Model of an ion on its second red and first blue sidebands: which of two sectors lies lower

A doublet (σz = ±1, σ₊ = σ₋† = |↑⟩⟨↓|) couples to an untruncated oscillator a. In units of a's quantum,
H = a†a + 0.1σz + 0.2(a²σ₊ + a†²σ₋) + 0.6(a†σ₊ + aσ₋).
E₁ is the lowest energy among the states that H connects to |0,↓⟩ (no quanta), and E₂ the same for |0,↑⟩. Enclose E₂ − E₁.

Bounds are rounded outwards (lower ones down, upper ones up), and pivots are rounded down. Gaps come from the printed numbers.

First sector. a²σ₊ annihilates |0,↓⟩, and a†σ₊ and a†²σ₋ alternately generate |0,↓⟩, |1,↑⟩, |3,↓⟩, |4,↑⟩, |6,↓⟩, …. In this chain d(n) = ⟨n|H|n⟩ and β(n) = ⟨n−1|H|n⟩², counting sites from 0.
|3j,↓⟩: d(2j) = 3j − 0.1, β(2j) = 0.04(3j)(3j−1).
|3j+1,↑⟩: d(2j+1) = (3j+1) + 0.1 = 3j + 1.1, β(2j+1) = 0.36(3j+1).
Thus d = −0.1, 1.1, 2.9, 4.1, 5.9, 7.1, 8.9, 10.1, … and β = 0, 0.36, 0.24, 1.44, 1.2, 2.52, 2.88, 3.6, ….

Second sector. aσ₋ annihilates |0,↑⟩, and a†²σ₋ and a†σ₊ alternately generate |0,↑⟩, |2,↓⟩, |3,↑⟩, |5,↓⟩, |6,↑⟩, ….
|3j,↑⟩: d(2j) = 3j + 0.1, β(2j) = 0.36(3j).
|3j+2,↓⟩: d(2j+1) = (3j+2) − 0.1 = 3j + 1.9, β(2j+1) = 0.04(3j+2)(3j+1).
Thus d = 0.1, 1.9, 3.1, 4.9, 6.1, 7.9, 9.1, 10.9, … and β = 0, 0.08, 1.08, 0.8, 2.16, 2.24, 3.24, 4.4, ….

In the first sector, ψ = (50, −22, 4, −1) has Σψ² = 3001 and Σdψ² = −250 + 532.4 + 46.4 + 4.1 = 332.9, and the links subtract 2(1100√0.36 + 88√0.24 + 4√1.44) ≥ 1415.8, so ⟨H⟩ ≤ (332.9 − 1415.8)/3001 ≤ −0.36. For any weight q > 0, a link can lower the energy by at most qψ(n)² + (β/q)ψ(n−1)², by a completed square. So H ≥ diag R, with R(n) = d(n) − q(n) − β(n+1)/q(n+1) and q(0) = 0. In the second sector, q(2j) = 0.8(3j) and q(2j+1) = 0.8(3j+2) give
R(2j) = 3j + 0.1 − 0.8(3j) − 0.05(3j+1) = 0.45j + 0.05,
R(2j+1) = 3j + 1.9 − 0.8(3j+2) − 0.45 = 0.6j − 0.15.
Beyond site 3, R(n) ≥ R(4) = 0.95 ≥ x = 0.044, so there the pivots of H − x, eliminated inwards by p(n) = d(n) − x − β(n+1)/p(n+1), are at least q(n). From q(4) = 4.8, rounding down:
p(3): 4.856 − 2.16/4.8 → 4.406
p(2): 3.056 − 0.8/4.406 → 2.874
p(1): 1.856 − 1.08/2.874 → 1.48
p(0): 0.056 − 0.08/1.48 → 0.001
All are positive, so E₂ ≥ 0.044 > −0.36 ≥ E₁.

Conversely, for E₂, ψ = (50, −10, 3, −1) has Σψ² = 2610 and Σdψ² = 250 + 190 + 27.9 + 4.9 = 472.8, and the links subtract 2(500√0.08 + 30√1.08 + 3√0.8) ≥ 350.5, so ⟨H⟩ ≤ (472.8 − 350.5)/2610 ≤ 0.047. For E₁, q(2j) = 0.8(3j) and q(2j+1) = 0.8(3j+1) give
R(2j) = 3j − 0.1 − 0.8(3j) − 0.45 = 0.6j − 0.55,
R(2j+1) = 3j + 1.1 − 0.8(3j+1) − 0.05(3j+2) = 0.45j + 0.2.
Beyond site 3, R(n) ≥ R(4) = 0.65 ≥ x = −0.363, and from q(4) = 4.8:
p(3): 4.463 − 1.2/4.8 → 4.213
p(2): 3.263 − 1.44/4.213 → 2.921
p(1): 1.463 − 0.24/2.921 → 1.38
p(0): 0.263 − 0.36/1.38 → 0.002
Hence 0.404 ≤ E₂ − E₁ ≤ 0.047 + 0.363 = 0.41.

With more digits, and the two gaps' sum relative to the splitting of about 0.407:
last site kept | E₁ | E₂ | both gaps/splitting | decided | time
1 | [−0.364, −0.348] | [0.043, 0.057] | 0.074 | yes | 7 ms
2 | [−0.3616, −0.3597] | [0.04579, 0.04666] | 0.0068 | yes | 7 ms
3 | [−0.361084, −0.360998] | [0.045877, 0.045955] | 4.0e-4 | yes | 6 ms
4 | [−0.3610683, −0.3610630] | [0.0458912, 0.0458953] | 2.3e-5 | yes | 7 ms
So 0.4069542 ≤ E₂ − E₁ ≤ 0.4069636 from the last row, against 0.2 without the coupling. The last row's upper states have ⟨a†a⟩ ≈ 0.173 and ⟨σz⟩ ≈ −0.682, against ⟨a†a⟩ ≈ 0.0850 and ⟨σz⟩ ≈ 0.929 (uncertified).

With the couplings scaled by λ:
λ | E₂ − E₁
0.25 | [0.215, 0.216]
0.5 | [0.260, 0.261]
0.75 | [0.326, 0.327]
1 | [0.406, 0.407]
1.25 | [0.489, 0.490]
1.5 | [0.561, 0.562]
2 | [0.563, 0.564]